Raising a lower bound with many small moment matrices: 8 electrons in 6 orbitals of methyl hypochlorite with its O–Cl bond stretched to 3.25 Å

Methyl hypochlorite (CH₃ClO, SMILES COCl), with its O–Cl bond stretched from 1.71 to 3.25 Å. Its heavy atoms lie in the xy plane. Bond lengths in Å: C–O 1.40. We keep 8 electrons in 6 atom-centred combinations of RHF/6-31G* orbitals, and freeze the other 26. They are 1 = sp(C→O), 2 = sp(O→C), 3 = p(O→Cl), 4 = p(Cl→O), 5 = pz(O), 6 = p(Cl).

Let a_p and b_p remove an up and a down electron from orbital p, and E_pq = a_p†a_q + b_p†b_q. Then H = Σ h_pq E_pq + ½ Σ (pq|rs) (E_pq E_rs − δ_qr E_ps) is defined by these rounded integrals, with h_pq = h_qp and (pq|rs) = (qp|rs) = (rs|pq). Any others are set to zero. That can drop small repulsion integrals, apart from their mean field, which we add to h. With that and the rounding, this H is only a model of the active space. Energies are in millihartree.
h11 = −2619, h22 = −4170, h33 = −3571, h44 = −2296, h55 = −3690, h66 = −2244, h12 = −519, h13 = −2, h14 = −4, h23 = −22, h24 = −2, h26 = 6, h34 = 33, h46 = −2
(11|11) = 748, (11|22) = 535, (11|33) = 418, (11|44) = 154, (11|55) = 420, (11|66) = 136, (22|22) = 1070, (22|33) = 757, (22|44) = 176, (22|55) = 799, (22|66) = 155, (33|33) = 735, (33|44) = 183, (33|55) = 692, (33|66) = 161, (44|44) = 497, (44|55) = 176, (44|66) = 453, (55|55) = 803, (55|66) = 157, (66|66) = 524
(12|12) = 18, (13|13) = 4, (14|14) = 2, (15|15) = 7, (23|23) = 69, (25|25) = 81, (34|34) = 2, (35|35) = 37, (46|46) = 28
(11|12) = 35, (11|13) = −4, (11|14) = −6, (11|23) = −3, (11|34) = −10, (11|46) = 2, (22|12) = 21, (22|13) = 2, (22|14) = −3, (22|23) = −3, (22|24) = 3, (22|26) = −3, (22|34) = −19, (33|13) = 4, (33|24) = 2, (33|26) = −2, (33|34) = −16, (44|13) = 4, (44|23) = 6, (55|12) = 2, (55|13) = 3, (55|14) = −2, (55|23) = −3, (55|24) = 2, (55|26) = −2, (55|34) = −15, (66|13) = 4, (66|23) = 5, (66|34) = −2
(14|23) = 3, (15|25) = 7, (23|24) = −2

E₀ is the lowest energy of this finite-basis H for 8 electrons with total spin 0. ⟨H⟩ is linear in the moments γ_pq = ⟨E_pq⟩ and Γ(pq|rs) = ⟨E_pq E_rs⟩ − δ_qr γ_ps, the spin-free one- and two-electron reduced density matrices (RDMs). As H is real, we can take the state to be real, with γ_pq = γ_qp and Γ(pq|rs) = Γ(rs|pq) = Γ(qp|sr). Minimizing ⟨H⟩ over all values of the moments that meet a chosen set of necessary conditions is a semidefinite program, and gives a lower bound (the variational 2-RDM method, or bootstrap).

Our operators are the excitations E_pq, the triplet excitations M_pq = √6 b_p†a_q, the singlet pairs S_pq = b_q a_p + b_p a_q, the triplet pairs T_pq = √6 a_q a_p, the hole pairs S† and T†, and c_p = √2 a_p and c†. The square roots only clear fractions. Averaging a state over all directions of its spin leaves γ and Γ unchanged, so we always do so, for trial states too. Then γ and Γ determine the averages of our operators' products. Normal ordering gives
⟨M_pq†M_rs⟩ = 3δ_pr γ_qs − Γ(qp|rs) − 2Γ(qs|rp)
⟨S_pq†S_rs⟩ = Γ(pr|qs) + Γ(ps|qr)
For holes, add 2δ_pq w_rs + 2δ_rs w_pq − δ_ps w_rq − δ_rq w_ps to each Γ(pq|rs), where w = δ − γ.

The N-representability conditions that we impose are:
- Sum rules, two for the number of electrons and one for the total spin: Σ γ_pp = 8, Σ_r Γ(pq|rr) = 7γ_pq and Σ_r Γ(pr|rq) = −2γ_pq.
- Box bounds: 0 ≤ γ_pp ≤ 2, 0 ≤ Γ(pp|qq) ≤ 4, and any other γ is within ±1 and Γ within ±2.
- ⟨A†A⟩ ≥ 0 for each single operator A above.
- The square O†O has ⟨O†O⟩ ≥ 0 for every real combination O of the operators in a chosen basis, so that their moment matrix ⟨A†B⟩ is positive semidefinite. It has a block for each type of operator, and the constant 1 counts as type E. Complete blocks give the P (S, T), Q (S†, T†) and G (E, M) conditions.

This H is small enough to diagonalize, so we do that first. To make a trial state, we take the main kets of the exact lowest state, and optimize and round their amplitudes. This trial state, which we don't normalize, gives an upper bound. In its kets, pq creates the singlet pair a_p†b_q† + a_q†b_p†, and pp creates a_p†b_p†.
ψ = 50|22 34 55 66⟩ + 46|12 34 55 66⟩ + 27|11 34 55 66⟩ + 14|22 44 55 66⟩ + 10|12 44 55 66⟩ + 7|12 33 55 66⟩ + 7|22 33 55 66⟩ + 5|11 33 55 66⟩ + 5|11 44 55 66⟩ − 3|14 22 55 66⟩ + 3|14 23 55 66⟩ + 2|11 24 55 66⟩
Its energy is U ≈ −15413.581, and its correlation energy, counted from the determinant of its most occupied natural orbitals, is 163. The orbitals hold 0.75, 1.25, 0.98, 1.02, 2.00 and 2.00 electrons. By the gap we mean U minus the lower bound, and by a gain or loss a rise or fall of the lower bound. We also solve with complete blocks beforehand, and use that bound and E₀ to judge our progress and decide when to stop.

We start with these operators in the basis:
Complete blocks: E
The bound is then −15489.7.

Small matrices are cheaper than large ones, so instead of enlarging that basis we now choose small sets of operators of one type, and require each set's own moment matrix to be positive semidefinite. Sets may overlap. A step can start a new set, extend one, or merge two, and its cost is the number of new entries below the diagonal. At each step we look for moves that would rule out the current minimizer, and shortlist them by cheap estimates that use ψ. We try each candidate by solving again, and keep the one that gains most for its cost. Those that we show or work through are picked afterwards: the best of each sort of move, and a random sample of the others. Choices are made before rounding, and ties or very near ties are broken arbitrarily. Gains, losses and computed bounds follow from the rounded gaps, so a very small gain or loss shows as zero. Moments, matrix entries, weights and other diagnostics are each rounded from unrounded values, so they can disagree in the last digits, or show as zero when small. Numbers are computed in floating point unless they are called proved. Proved bounds are rounded outwards, and the windows between them come from the printed numbers, as do percentages. By the minimizer we mean the optimal moments, taken near their analytic centre if they aren't unique.

The dual solution is a certificate: it writes ⟨H⟩ as the bound plus nonnegative terms, such as weighted squares. A term's slack is its value in ψ, so the slacks add up to the gap and show where the bound, or ψ, falls short. In a tight certificate, an operator's square can therefore have a large weight only if the operator nearly annihilates ψ. A certificate's split into squares isn't unique, so squares that we quote in different places can come from different splits.

Step 1. The gap is 76.1. We try 19 candidates, and show 4.
Terms with most slack, taking at most one from each block: the square of E22 + 0.59 E55 + 0.57 E33 − 2.57 + … with weight 253 has 20.
The off-diagonal moments that lower the minimizer's energy most, relative to ψ, are Γ(35|35) = −0.44 (0.00 in ψ; coefficient 37 in ⟨H⟩, counting every term with this moment), Γ(23|23) = −0.15 (0.00 in ψ; coefficient 69 in ⟨H⟩) and Γ(46|46) = −0.29 (0.00 in ψ; coefficient 28 in ⟨H⟩).
The minimizer has Γ(11|22) = 0.676 (0.55 in ψ), Γ(12|21) = 0.65 (0.54 in ψ; coefficient 18 in ⟨H⟩), γ11 = 0.754, γ12 = 0.920, γ22 = 1.25, Γ(12|22) = 0.619 and Γ(22|22) = 0.59. For O = M21 − 0.4 M22,
⟨O†O⟩ = [3γ11 − 2Γ(11|22) − Γ(12|21)] + 0.16[3γ22 − 3Γ(22|22)] − 0.8[3γ12 − 3Γ(12|22)] = 0.260 + 0.317 − 0.722 = −0.145, against 0.076 in ψ.
candidate | a violated O | ⟨O†O⟩ | in ψ | cost | gain
start {M21, M22} | M21 − 0.4 M22 | −0.15 | 0.076 | 1 | 7.8
start {S11, S12} | S11 − 0.4 S12 | −0.11 | 0.048 | 1 | 11.4
start {S12†, S22†} | S22† + 0.4 S12† | −0.095 | 0.047 | 1 | 6.2
start {S33†, S55†} | S33† + S55† | −1.7 | 0.12 | 1 | 11.6
We start {S33†, S55†}.

Step 2. The gap is 64.5. We try 20 candidates, and show 6.
Slack in each block or other part of the certificate, leaving out any that rounds to zero: single operators 3, E 61, S† 1.
candidate | a violated O | ⟨O†O⟩ | in ψ | cost | gain
add S11† to {S33†, S55†} | S55† + 0.3 S11† | −0.10 | 0.13 | 2 | 3.2
add S44† to {S33†, S55†} | S33† + S44† | −4.3 | 0.30 | 2 | 10.5
start {M11, M21} | M21 + 0.4 M11 | −0.15 | 0.075 | 1 | 12.2
start {M21, M22} | M21 − 0.4 M22 | −0.14 | 0.076 | 1 | 8.1
start {S11, S12} | S11 − 0.4 S12 | −0.10 | 0.048 | 1 | 10.3
start {S12†, S22†} | S22† + 0.4 S12† | −0.093 | 0.047 | 1 | 7.0
We start {M11, M21}.

Step 3. The gap is 52.3. We try 21 candidates, and show 4.
The minimizer has Γ(11|22) = 0.606 (0.55 in ψ), Γ(12|22) = 0.597 (0.618 in ψ; coefficient 42 in ⟨H⟩), γ11 = 0.762, γ12 = 0.929, γ22 = 1.226, Γ(12|21) = 0.568 and Γ(22|22) = 0.613. For O = M21 − 0.5 M22,
⟨O†O⟩ = [3γ11 − 2Γ(11|22) − Γ(12|21)] + 0.25[3γ22 − 3Γ(22|22)] − [3γ12 − 3Γ(12|22)] = 0.506 + 0.460 − 0.996 = −0.030, against 0.026 in ψ.
candidate | a violated O | ⟨O†O⟩ | in ψ | cost | gain
add M12 to {M11, M21} | M11 + 0.9 M21 − 0.6 M12 | −0.31 | 0.093 | 2 | 11.3
start {M21, M22} | M21 − 0.5 M22 | −0.030 | 0.026 | 1 | 0.4
start {S15†, S25†} | S25† + 0.6 S15† | −0.059 | 0 | 1 | 1.0
start {S33†, S44†} | S33† + S44† | −4.2 | 0.30 | 1 | 9.9
We start {S33†, S44†}.

Step 4. The gap is 42.4. We try 23 candidates, and show 6.
Slack by part: single operators 0.3, E 37.1, M 1.8, S† 3.2.
Terms with most slack: the square of E21 + 0.91 E11 + 0.16 E12 − 1.76 + … with weight 185 has 8; the square of S44† + 0.05 S33† with weight 54 has 2.9; the square of M21 + 0.52 M11 with weight 102 has 1.8.
Off the diagonal, the energy is lowered most by Γ(23|23) = −0.19 (0.00 in ψ; coefficient 69 in ⟨H⟩), Γ(25|25) = −0.13 (0.00 in ψ; coefficient 81 in ⟨H⟩), Γ(46|46) = −0.32 (0.00 in ψ; coefficient 28 in ⟨H⟩) and Γ(33|34) = 0.35 (0.15 in ψ; coefficient −32 in ⟨H⟩).
The minimizer has Γ(25|25) = −0.13 (0.00 in ψ; coefficient 81 in ⟨H⟩), Γ(55|55) = 1.85 (2.00 in ψ), γ22 = 1.23, γ55 = 1.924 and Γ(22|22) = 0.61. For O = S55† + 0.6 S22†,
⟨O†O⟩ = [4 − 4γ55 + 2Γ(55|55)] + 0.36[4 − 4γ22 + 2Γ(22|22)] + 2.4Γ(25|25) = 0.004 + 0.108 − 0.312 = −0.200, against 0.14 in ψ.
candidate | a violated O | ⟨O†O⟩ | in ψ | cost | gain
add M12 to {M11, M21} | M11 + 0.9 M21 − 0.6 M12 | −0.32 | 0.093 | 2 | 11.3
add S66† to {S33†, S44†} | S44† + S66† | −1.3 | 0.05 | 2 | 5.4
start {M53, M54} | M54 − 0.8 M53 | −0.44 | 0 | 1 | 0.4
start {S22†, S55†} | S55† + 0.6 S22† | −0.20 | 0.14 | 1 | 2.6
start {S44†, S66†} | S44† + S66† | −1.3 | 0.05 | 1 | 5.4
start {T35†, T45†} | T45† + 0.9 T35† | −0.46 | 0 | 1 | 0.7
We add M12 to {M11, M21}.

Step 5. The gap is 31.1. We try 23 candidates, and show 6.
Off the diagonal, the energy is lowered most by Γ(23|23) = −0.16 (0.00 in ψ; coefficient 69 in ⟨H⟩), Γ(25|25) = −0.13 (0.00 in ψ; coefficient 81 in ⟨H⟩) and Γ(46|46) = −0.33 (0.00 in ψ; coefficient 28 in ⟨H⟩).
candidate | a violated O | ⟨O†O⟩ | in ψ | cost | gain
add S66† to {S33†, S44†} | S66† + 0.9 S33† | −1.4 | 0.10 | 2 | 5.9
start {M51, M52} | M51 − 0.7 M52 | −0.14 | 0 | 1 | 0.4
start {S11, S12, S33} | S11 + 0.7 S33 − 0.4 S12 | −0.28 | 0.070 | 3 | 1.9
start {S44†, S66†} | S44† + S66† | −1.3 | 0.05 | 1 | 5.9
start {S55†, S66†} | S55† + S66† | −0.45 | 0 | 1 | 0.0
start {T36†, T46†} | T36† − T46† | −0.44 | 0 | 1 | 0.6
We start {S44†, S66†}.

Step 6. The gap is 25.20. We try 26 candidates, and show 7.
Terms with most slack: the square of E23 + 0.68 E32 + 0.54 E13 + 0.52 + … with weight 59 has 6; the square of S44† + 0.05 S33† with weight 59 has 3.1.
The minimizer has Γ(55|55) = 1.872 (2.00 in ψ), Γ(15|15) = −0.21 (0.00 in ψ; coefficient 7 in ⟨H⟩), γ11 = 0.75, γ55 = 1.933 and Γ(11|11) = 0.18. For O = S55† + 0.3 S11†,
⟨O†O⟩ = [4 − 4γ55 + 2Γ(55|55)] + 0.09[4 − 4γ11 + 2Γ(11|11)] + 1.2Γ(15|15) = 0.012 + 0.122 − 0.252 = −0.118, against 0.13 in ψ.
candidate | a violated O | ⟨O†O⟩ | in ψ | cost | gain
merge {S33†, S55†} and {S33†, S44†} | S44† + S55† | −1.3 | 0.05 | 1 | 0.02
add M22 to {M11, M12, M21} | M21 − 0.9 M12 − 0.9 M22 + 0.7 M11 | −0.11 | 0.013 | 3 | 1.60
add S22† to {S33†, S55†} | S55† + 0.8 S22† + 0.7 S33† | −0.49 | 0.32 | 2 | 5.49
add S44† to {S33†, S55†} | S44† + S55† | −1.3 | 0.05 | 2 | 0.02
start {S11, S12, S33} | S11 + 0.8 S33 − 0.4 S12 | −0.33 | 0.077 | 3 | 2.29
start {S11†, S55†} | S55† + 0.3 S11† | −0.12 | 0.13 | 1 | 1.37
start {S22†, S55†} | S55† + 0.5 S22† | −0.15 | 0.10 | 1 | 2.27
We add S22† to {S33†, S55†}.

Step 7. The gap is 19.71. We try 22 candidates, and show 6.
Off the diagonal, the energy is lowered most by Γ(23|23) = −0.11 (0.00 in ψ; coefficient 69 in ⟨H⟩), Γ(22|34) = 0.67 (0.48 in ψ; coefficient −38 in ⟨H⟩) and Γ(33|34) = 0.36 (0.15 in ψ; coefficient −32 in ⟨H⟩).
candidate | a violated O | ⟨O†O⟩ | in ψ | cost | gain
merge {S33†, S44†} and {S22†, S33†, S55†} | S44† + S55† + 0.3 S22† | −0.51 | 0.082 | 2 | 0.09
add M43 to {M11, M12, M21} | M11 − 0.9 M12 − 0.9 M43 | −0.29 | 0.046 | 3 | 1.02
add S34† to {S33†, S44†} | S44† + 0.3 S34† | −0.15 | 0.041 | 2 | 2.45
add S11† to {S22†, S33†, S55†} | S22† + 0.6 S55† − 0.4 S11† + 0.4 S33† | −0.044 | 0.047 | 3 | 0.68
start {M33, M43} | M43 + 0.4 M33 | −0.25 | 0.18 | 1 | 0.28
start {S34†, S44†} | S44† + 0.3 S34† | −0.15 | 0.041 | 1 | 2.13
We start {S34†, S44†}.

Step 8. The gap is 17.58. We try 23 candidates, and show 7.
Terms with most slack: the square of E23 + 0.72 E32 + 0.55 E13 + 1.46 + … with weight 57 has 4.0; the square of S55† + 0.47 S22† + 0.31 S33† with weight 30 has 2.9; the square of M11 + 0.91 M21 − 0.43 M12 with weight 83 has 1.0.
The minimizer has γ34 = 0.46 (0.38 in ψ; coefficient 66 in ⟨H⟩) and Γ(36|64) = −0.50 (−0.38 in ψ; coefficient 0 in ⟨H⟩). For A = M63, B = M64 and C = M55,
⟨A†A⟩ = 3γ33 − 2Γ(33|66) − Γ(36|63) = 0.00
⟨A†B⟩ = 3γ34 − 2Γ(34|66) − Γ(36|64) = 0.35, ⟨B†B⟩ = 3γ44 − 2Γ(44|66) − Γ(46|64) = 0.09
⟨A†C⟩ = −2Γ(35|56) − Γ(36|55) = −0.12, ⟨B†C⟩ = −2Γ(45|56) − Γ(46|55) = 0.19, ⟨C†C⟩ = 3γ55 − 3Γ(55|55) = 0.18
So O = A − 0.9B + 0.5C has ⟨O†O⟩ = −0.80, against 0 in ψ.
candidate | a violated O | ⟨O†O⟩ | in ψ | cost | gain
merge {S33†, S44†} and {S34†, S44†} | S44† + 0.7 S33† + 0.3 S34† | −0.081 | 0.0047 | 1 | 0.32
add M22 to {M11, M12, M21} | M22 + 0.6 M12 − 0.5 M21 | −0.019 | 0.0092 | 3 | 0.64
add M43 to {M11, M12, M21} | M11 − 0.9 M12 − 0.9 M43 | −0.26 | 0.046 | 3 | 0.94
add S12† to {S22†, S33†, S55†} | S22† + 0.8 S33† + 0.6 S12† | −0.29 | 0.077 | 3 | 2.73
start {M54, M65} | M54 + 0.9 M65 | −0.19 | 0 | 1 | 0.01
start {M55, M63, M64} | M63 − 0.9 M64 + 0.5 M55 | −0.80 | 0 | 3 | 1.62
start {S36†, S46†} | S46† + 0.9 S36† | −0.31 | 0 | 1 | 2.24
We start {S36†, S46†}.

Step 9. The gap is 15.34. We try 22 candidates, and show 8.
Slack by part: E 10.6, M 1.0, S† 3.7.
candidate | a violated O | ⟨O†O⟩ | in ψ | cost | gain
merge {S33†, S44†} and {S34†, S44†} | S33† + 0.9 S44† + 0.4 S34† | −0.27 | 0.009 | 1 | 0.54
add M43 to {M11, M12, M21} | M11 − 0.9 M12 − 0.8 M43 | −0.25 | 0.037 | 3 | 0.93
add S11† to {S22†, S33†, S55†} | S22† + 0.6 S33† − 0.4 S11† | −0.037 | 0.070 | 3 | 0.53
add S12† to {S22†, S33†, S55†} | S22† + 0.8 S33† + 0.6 S12† | −0.31 | 0.077 | 3 | 2.70
add S34† to {S22†, S33†, S55†} | S33† + 0.4 S22† + 0.3 S34† | −0.13 | 0.080 | 3 | 0.53
start {S11†, S12†, S33†} | S11† + S12† + S33† | −0.49 | 0.14 | 3 | 3.15
start {S12†, S22†, S33†} | S22† + 0.8 S33† + 0.6 S12† | −0.31 | 0.077 | 3 | 1.48
start {S36†, S66†} | S66† − 0.7 S36† | −0.11 | 0 | 1 | 0.00
We start {S11†, S12†, S33†}.

Step 10. The gap is 12.19. We try 23 candidates, and show 6.
Terms with most slack: the square of E22 + E31 − 0.96 E32 − 3.09 + … with weight 43 has 2.2; the square of S55† + 0.33 S22† + 0.29 S33† with weight 32 has 1.7.
Off the diagonal, the energy is lowered most by Γ(23|32) = −0.75 (−0.66 in ψ; coefficient 69 in ⟨H⟩), Γ(25|25) = −0.06 (0.00 in ψ; coefficient 81 in ⟨H⟩) and Γ(22|34) = 0.60 (0.48 in ψ; coefficient −38 in ⟨H⟩).
The minimizer has Γ(12|55) = 1.77 (1.90 in ψ; coefficient 4 in ⟨H⟩) and Γ(22|55) = 2.38 (2.50 in ψ). For A = S25† and B = S15†,
⟨A†A⟩ = 2 − γ22 − γ55 + Γ(22|55) + Γ(25|52) = 0
⟨A†B⟩ = −γ12 + Γ(12|55) + Γ(15|52) = −0.082, ⟨B†B⟩ = 2 − γ11 − γ55 + Γ(11|55) + Γ(15|51) = 0.06
So O = A + 0.7B has ⟨O†O⟩ = −0.085, against 0 in ψ.
candidate | a violated O | ⟨O†O⟩ | in ψ | cost | gain
merge {S33†, S44†} and {S34†, S44†} | S33† + 0.9 S44† + 0.4 S34† | −0.30 | 0.009 | 1 | 0.59
add M33 to {M11, M12, M21} | M11 + M21 − 0.4 M12 + 0.1 M33 | −0.028 | 0.019 | 3 | 1.41
start {M33, M34, M63} | M63 − 0.8 M34 + 0.3 M33 | −0.67 | 0.041 | 3 | 0.02
start {M34, M63} | M63 − 0.6 M34 | −0.31 | 0.064 | 1 | 0.01
start {S15†, S25†} | S25† + 0.7 S15† | −0.085 | 0 | 1 | 0.60
start {S35†, S56†} | S35† + S56† | −0.21 | 0 | 1 | 0.01
We start {S15†, S25†}.

Step 11. The gap is 11.59. We try 23 candidates, and show 6.
candidate | a violated O | ⟨O†O⟩ | in ψ | cost | gain
merge {S33†, S44†} and {S34†, S44†} | S33† + 0.9 S44† + 0.5 S34† | −0.36 | 0.036 | 1 | 0.71
merge {S22†, S33†, S55†} and {S11†, S12†, S33†} | S55† + 0.9 S11† + 0.9 S12† | −0.10 | 0.016 | 4 | 0.94
merge {S34†, S44†} and {S11†, S12†, S33†} | S33† + 0.9 S44† + 0.4 S34† + 0.2 S11† + 0.1 S12† | −0.35 | 0.026 | 6 | 0.84
add M34 to {M11, M12, M21} | M21 + 0.5 M11 + 0.5 M34 | −0.14 | 0.044 | 3 | 1.27
add S55† to {S11†, S12†, S33†} | S55† + 0.9 S11† + 0.9 S12† | −0.10 | 0.016 | 3 | 0.77
start {T36†, T46†} | T36† + T46† | −0.29 | 0 | 1 | 0.70
We merge {S33†, S44†} and {S34†, S44†}.

Steps 12 to 26, showing only what we keep:
step | gap | choice | cost | gain
12 | 10.88 | start {S35†, S45†} | 1 | 0.55
13 | 10.33 | add M33 to {M11, M12, M21} | 3 | 1.33
14 | 9.00 | start {S13†, S23†, S24†} | 3 | 0.84
15 | 8.16 | start {T36†, T46†} | 1 | 0.77
16 | 7.39 | add S12† to {S22†, S33†, S55†} | 3 | 1.12
17 | 6.27 | start {S11, S12, S33} | 3 | 0.38
18 | 5.89 | add M13 to {M11, M12, M21, M33} | 4 | 0.31
19 | 5.58 | start {T24†, T34†} | 1 | 0.09
20 | 5.49 | add S55 to {S11, S12, S33} | 3 | 0.18
21 | 5.31 | add M43 to {M11, M12, M13, M21, M33} | 5 | 0.22
22 | 5.09 | add S14† to {S33†, S34†, S44†} | 3 | 0.13
23 | 4.96 | start {T12†, T34†} | 1 | 0.04
24 | 4.92 | add S23† to {S14†, S33†, S34†, S44†} | 4 | 0.09
25 | 4.83 | merge {T24†, T34†} and {T12†, T34†} | 1 | 0.03
26 | 4.80 | add S14† to {S13†, S23†, S24†} | 3 | 0.08

We stop here to keep the program small. We end with 12 sets and 54 entries, for which the bound is −15418.30 and the gap is 4.72:
set | loss if removed
M11, M12, M13, M21, M33, M43 | 8.94
S11, S12, S33, S55 | 0.90
S44†, S66† | 6.03
S36†, S46† | 2.31
S11†, S12†, S33† | 0.01
S15†, S25† | 0.70
S35†, S45† | 0.32
S12†, S22†, S33†, S55† | 15.61
S14†, S23†, S33†, S34†, S44† | 16.31
S13†, S14†, S23†, S24† | 0.57
T36†, T46† | 0.38
T12†, T24†, T34† | 0.06
Merging all the sets of each type would take 184 entries and leave a gap of 4.49.

Completing every block, which gives all of P, Q and G, would leave a gap of 3.59. Adding the T1 and T2 conditions as well, ⟨O†O + OO†⟩ ≥ 0 for every cubic O, would leave 0.723.

The sum-of-squares certificate for the conditions that we chose, rounded to rational numbers and verified in exact arithmetic, proves E₀ ≥ −15418.31. These are some of its main squares:
weight | operator | slack
433 | E11 + 0.42 E21 + 0.28 E22 − 1.55 + … | 0.19
247 | E22 + 0.66 E55 + 0.64 E33 − 2.94 + … | 0.13
95 | M11 + 0.62 M21 − 0.56 M12 + 0.05 M33 + … | 0.46
47 | S11 − 0.6 S12 + 0.1 S33 + 0.04 S55 | 0.34
45 | S22† + 0.6 S12† + 0.16 S33† | 0.16
43 | E31 − 0.95 E32 − 0.37 E23 − 0.23 E13 + … | 0.81
To see why E11 and the constant go together, note that E11|12 34 55 66⟩ = |12 34 55 66⟩. So this ket of ψ is annihilated by E11 − 1. Its square averages to 0.45 in ψ, against 1.0 for E11 alone.
The operator M11 − 0.8 M12 takes an electron from the antibonding combination of sp(C→O) and sp(O→C), φ1 − 0.8φ2 (where φ_p is orbital p), which holds only 0.020 electrons. So its square averages to only 0.031 in ψ, against 1.7 for M11 alone.
The operator S11 − 0.8 S12 takes an electron from the antibonding combination of sp(C→O) and sp(O→C), φ1 − 0.8φ2, which holds only 0.020 electrons. So its square averages to only 0.043 in ψ, against 0.40 for S11 alone.

With the trial state, we have proved −15418.31 ≤ E₀ ≤ −15413.58, a window of 4.73, or 2.9% of ψ's correlation energy. Our earlier diagonalization gave E₀ ≈ −15414.29, so the lower bound is off by 4.02 and the upper by 0.71.